The order of the low levels of Li₂He₂⁸⁺ (line with spacings R, 3R/2 and R, R = 1 bohr)

Two electrons move in the continuum around fixed nuclei: Li(1), Li(2), He(1) and He(2) lie on a line in that order, with spacings R, 3R/2 and R, where R = 1. In atomic units Ĥ = h₁ + h₂ + 1/r₁₂, with h = −∇²/2 − 3/r_Li(1) − 3/r_Li(2) − 2/r_He(1) − 2/r_He(2). Energies omit the nuclear repulsion, 4/1 + 9/1 + 6/1.5 + 2·6/2.5 + 6/3.5 ≈ 23.514. The point group is C∞v, of whose rotations about the z axis only multiples of 45° are used to sort the states. Levels are numbered 1¹Σ⁺, 2¹Σ⁺, … in each sector. How much of their order can be proved?

Bounds are rounded outwards (lower ones down, upper ones up). Gaps come from the printed numbers.

The states of h below −2.86 are counted by the eigenvalues above 1 of its Birman–Schwinger kernel. Expanding that in 1540 Sturmians, with a bound on the rest, shows that eigenvalue number 19 is at most 0.971, so there are only 18: 8×σ + 4×π + δ. Gaussian orbitals |i⟩ approximate those, and 4×σ + 3×π more allow for correlation. Bounds on their residuals prove h ≥ Σ eᵢ|i⟩⟨i| − 2.86(1 − P), where P projects on all 28. These are the main ones used below, with their radius about the centre of charge, their mean inverse distance from each kind of centre (which shows where they sit) and their e:

orbital | √⟨r²⟩ | ⟨1/r_Li(1)⟩ | ⟨1/r_Li(2)⟩ | ⟨1/r_He(1)⟩ | ⟨1/r_He(2)⟩ | e
1σ | 1.03 | 1.67 | 2.49 | 0.58 | 0.36 | −9.995
2σ | 1.34 | 2.39 | 1.66 | 0.60 | 0.36 | −8.099
3σ | 1.40 | 0.49 | 0.74 | 2.01 | 1.24 | −7.111
4σ | 1.77 | 0.45 | 0.72 | 1.10 | 1.68 | −5.343

Without repulsion a configuration has its bare energy, the sum of its e. A state with an electron outside P is only known to lie above −9.995 − 2.86 = −12.855, a ceiling on every bound from these orbitals. Bazley's projection restores part of the repulsion: by Cauchy–Schwarz, 1/r₁₂ is at least the operator that is (Q r₁₂ Q)⁻¹ on a set Q of configurations and 0 elsewhere, so that replacement lowers every level. Here Q holds all 784 products, and the true Ĥ in the same space gives upper bounds (13 s). Each gap is relative to the level's distance below the one-electron ion at −9.991.

level | leading configuration (uncertified) | its bare energy | lower | upper | gap
1¹Σ⁺ | (1σ)² 96% | −9.995 − 9.995 = −19.990 | −18.573 | −18.471 | 1.2%
1³Σ⁺ | 1σ 2σ 97% | −9.995 − 8.099 = −18.094 | −17.202 | −17.175 | 0.38%
2¹Σ⁺ | 1σ 3σ 59% | −9.995 − 7.111 = −17.106 | −16.764 | −16.713 | 0.76%
2³Σ⁺ | 1σ 3σ 97% | −9.995 − 7.111 = −17.106 | −16.562 | −16.546 | 0.24%
3¹Σ⁺ | 1σ 2σ 56% | −9.995 − 8.099 = −18.094 | −16.324 | −16.177 | 2.4%
4¹Σ⁺ | (2σ)² 57% | −8.099 − 8.099 = −16.198 | −15.073 | −14.994 | 1.6%
3³Σ⁺ | 1σ 4σ 89% | −9.995 − 5.343 = −15.338 | −14.835 | −14.816 | 0.39%
5¹Σ⁺ | 1σ 4σ 83% | −9.995 − 5.343 = −15.338 | −14.757 | −14.699 | 1.2%
4³Σ⁺ | 2σ 3σ 90% | −8.099 − 7.111 = −15.210 | −14.726 | −14.708 | 0.38%

The same calculation puts every other level at −14.514 or above, so exactly 5·1 + 4·3 = 17 states lie lower, counting each level's spin and spatial degeneracy. The proved order is 1¹Σ⁺ < 1³Σ⁺ < 2¹Σ⁺ < 2³Σ⁺ < 3¹Σ⁺ < 4¹Σ⁺ < 3³Σ⁺ < {5¹Σ⁺, 4³Σ⁺}, with overlapping enclosures in braces. Repulsion puts 2³Σ⁺ below 3¹Σ⁺, although 1σ 3σ starts 0.988 above 1σ 2σ.

Separate Temple–Lehmann bounds with correlated Gaussians narrow 1¹Σ⁺ to [−18.478628, −18.478468] and 1³Σ⁺ to [−17.17799, −17.17685].

Where one configuration makes up at least half of both a triplet and a singlet of the same symmetry, the best of these enclosures test Hund's rule. The means are those of the pure configuration in each spin:

configuration | levels | ⟨r₁₂⟩ | ⟨1/r₁₂⟩ | singlet − triplet | lower level
1σ 2σ | 1³Σ⁺, 3¹Σ⁺ | 1.22, 0.778 | 0.938, 1.81 | [0.85285, 1.00099] | triplet
1σ 3σ | 2³Σ⁺, 2¹Σ⁺ | 2.06, 2.04 | 0.555, 0.639 | [−0.218, −0.151] | singlet
1σ 4σ | 3³Σ⁺, 5¹Σ⁺ | 2.32, 2.30 | 0.538, 0.622 | [0.059, 0.136] | triplet